Proving the ground-state spin of a seven-site cluster with 12 bonds as a hopping varies

The seven sites have one orbital each, and the 12 bonds are 1–2–3–4–5, 1–3, 1–4, 1–5, 2–4, 2–5, 2–6, 2–7 and 3–5. The Hamiltonian is H = −t Σ hᵢⱼ + U Σ nᵢ↑nᵢ↓, where hᵢⱼ = Σσ (c†ᵢσ cⱼσ + h.c.) hops along a bond. Here t = 1 and U = 8, so energies are in units of t.

Let H(λ) be this Hamiltonian with the hopping on 1–3, 1–4, 1–5, 3–4, 3–5 and 4–5 multiplied by λ. E(S) is the finite model's lowest energy with six electrons and total spin S. Which spin is lowest at each point of 0.8 ≤ λ ≤ 1.6?

Lower bounds are rounded down, intervals where the spin is proved are rounded inwards, and those that contain a crossing outwards. Percentages come from the printed intervals.

Values on a grid prove nothing in between, but each E is a minimum of functions linear in λ, and so is concave. It therefore lies above the chord through any two lower bounds, between their points, and below the straight line ⟨H(λ)⟩ of any one trial state, whose slope is that state's hopping energy on the scaled bonds per unit λ. The lower bounds below come from verified Cholesky factorizations (the numbers of multiplets are 490 for S = 0 and 588 for S = 1; 1.1 s in all), and the lines from the lowest state at each point, rounded upwards.

λ | E(0) ≥ | line above E(0) | E(1) ≥ | line above E(1) | other spins ≥
0.8 | −3.9884 | −2.6295 − 1.6985λ | −3.9037 | −2.5932 − 1.638λ | −3.6858
1 | −4.3537 | −2.4015 − 1.9521λ | −4.2559 | −2.3743 − 1.8814λ | −4.0111
1.07 | −4.4934 | −2.314 − 2.0366λ | −4.4896 | −0.4404 − 3.7842λ | −4.1345
1.1 | −4.5550 | −2.2755 − 2.0721λ | −4.6036 | −0.4067 − 3.8152λ | −4.1889
1.2 | −4.9289 | −0.1363 − 3.9937λ | −4.9900 | −0.2956 − 3.9119λ | −4.3768
1.6 | −6.5832 | 0.2318 − 4.2593λ | −6.6187 | 0.1184 − 4.2106λ | −5.8741

The lines above E(1) from λ = 1.2 and 1.6 meet at λ ≈ 1.38601, at a height of −5.7175. The nearest rival chord, under E(0), is at −5.6982 there and clears both ends too, so S = 1 on that whole interval. Between λ = 1.1 and 1.07, the chord under E(0) minus the line −0.4067 − 3.8152λ above E(1) goes from 0.04842 to −0.004436, which gives S = 1 from 1.1 down to 1.073. The points were chosen one at a time, each near the middle of a long stretch that was still open. Using every interval's chords and the lines from its two ends, they decide this much:

point added | proved | share of the range left open
0.8 and 1.6 | S = 0 on (0.8, 0.849); S = 1 on (1.564, 1.6) | 89%
1.2 | S = 0 on (0.8, 0.883); S = 1 on (1.161, 1.6) | 35%
1 | S = 0 on (0.8, 1.056); S = 1 on (1.142, 1.6) | 11%
1.1 | S = 0 on (0.8, 1.065); S = 1 on (1.074, 1.6) | 1.1%
1.07 | S = 0 on (0.8, 1.07201); S = 1 on (1.07226, 1.6) | 0.031%

The singlet and the triplet cross somewhere in 1.07201 ≤ λ ≤ 1.07226. At λ = 1.07 their lines' slopes are −2.0366 and −3.7842, so raising λ favours the triplet.